Stark shift of 2-aminothiophene at 20 kV/cm

Treat 2-aminothiophene (SMILES Nc1cccs1) as a rigid rotor with principal axes a, b and c, ignoring nuclear spin and any torsion or inversion (whose tunnelling can average away a component of a real dipole). Its calculated dipole (B3LYP/def2-SVPD) is 1.25 D along the a axis, 0.63 D along the b axis and 0.98 D along the c axis. With no angular momentum about the field, a state is a function of the field's direction n = (x, y, z) in the frame (a, b, c). In GHz, with its rounded rotational constants, a coupling of 0.5034 per D·kV/cm and L = −i n×∇ on the unit sphere,

H = 5.26 L_x² + 3.2 L_y² + 2 L_z² − 12.6x − 6.3y − 9.9z.

Bound its lowest eigenvalue E, and how well 20 kV/cm orients the dipole. All claims are about this model, not about experiment.

Bounds, including derived ones and any figure marked "at least", are rounded outwards (lower ones down, upper ones up), and the field term's minimum is rounded down. Gaps and percentages come from the printed bounds.

The field term alone gives E ≥ −17.2181. To use the kinetic energy, take Barta's bound E ≥ min Hψ/ψ with ψ = exp(k·n). The linear part of this local energy is (5.2k_x − 12.6)x + (7.26k_y − 6.3)y + (8.46k_z − 9.9)z, and the rest is −5.26(n×k)_x² − 3.2(n×k)_y² − 2(n×k)_z². Cancelling the linear part, with k ≈ (2.42, 0.868, 1.17), proves E ≥ −28.1, worse than before. The better choice k = (1.05, 0.436, 0.642) has

Hψ/ψ ≈ −7.14x − 3.135y − 4.469z − 1.699x² + 1.831xy + 4.314xz − 4.373y² + 2.945yz − 4.528z².

Add 6.22(x² + y² + z² − 1), which is zero, and complete the squares:

4.521(x + 0.2025y + 0.4771z − 0.7897)² + 1.662(y + 0.6232z − 0.5081)² + 0.01756(z − 0.2723)² − 9.469.

Done in exact fractions, this gives E ≥ −9.47.

From above, k = (1.3, 0.54, 0.77) has |⟨n⟩| = coth 2|k| − 1/(2|k|) = 0.691650, with |k| = 1.60452, and energy (0.691650/1.60452)(2.6·1.3² + 3.63·0.54² + 4.23·0.77² − 12.6·1.3 − 6.3·0.54 − 9.9·0.77). Hence E ≤ −8.381.

For a convergent ladder, keep the spherical harmonics up to J, and within the rest replace the field term by its minimum, about −17.2181. That lowers H and leaves only shell J + 1 coupled; higher shells lie above 2(J + 2)(J + 3) − 17.2181. At J = 0 the coupled levels solve E = −12.6²/[3(−12.02 − E)] − 6.3²/[3(−9.96 − E)] − 9.9²/[3(−8.76 − E)], and the bound is the least of all these.

J | lower | Ritz (upper) | gap/|E| | time
0 | −17 | 0 | 202% | 4 ms
1 | −10.3 | −7.2 | 37% | 5 ms
2 | −8.49 | −8.35 | 1.7% | 5 ms
3 | −8.4369 | −8.4340 | 0.034% | 5 ms
4 | −8.436182 | −8.436151 | 0.00037% | 5 ms
5 | −8.4361763 | −8.4361760 | 3.6×10⁻⁶% | 7 ms

So the exponentials miss E by 12% from below and 0.65% from above, and the ladder passes them at J = 2 and J = 3. Second-order perturbation theory, −(12.6²/5.2 + 6.3²/7.26 + 9.9²/8.46)/3 = −15.86, is too low by at least 7.4. Harmonic libration about the field, with quanta 9.636 and 11.52, gives half their sum less 17.2181, or −6.64, too high by at least 1.7. Taken alone, the dipole along a gives [−5.8863, −5.8862], the dipole along b gives [−1.5838, −1.5837] and the dipole along c gives [−3.0856, −3.0855]; their sum is too low by at least 2.1.

E is concave in the field, and its slope against the relative field is −√(12.6² + 6.3² + 9.9²)⟨cos⟩, for the angle between dipole and field. At 19.8 and 20.2 kV/cm it is at least −8.31741 and −8.55523, against at most −8.43617 midway. So (−8.31741 + 8.43617)/0.01 ≤ √(12.6² + 6.3² + 9.9²)⟨cos⟩ ≤ (−8.43617 + 8.55523)/0.01, and for 2-aminothiophene ⟨cos⟩ lies in [0.6897, 0.6915]. The last Ritz state has ⟨n⟩ = (0.566, 0.235, 0.332), uncertified, for a dipole along (0.732, 0.366, 0.575). The next eigenvalue of this H, 5.2 above E without a field, lies in [1.965894, 1.965900] by the last row's matrices, which is 10.4020 to 10.4021 above it.

Gaps and ratios use the printed bounds unless stated. Intermediate decimals and uncertified values are each rounded from full precision. The comparisons with E use the table's best bounds, which are tighter than the worked exponentials'.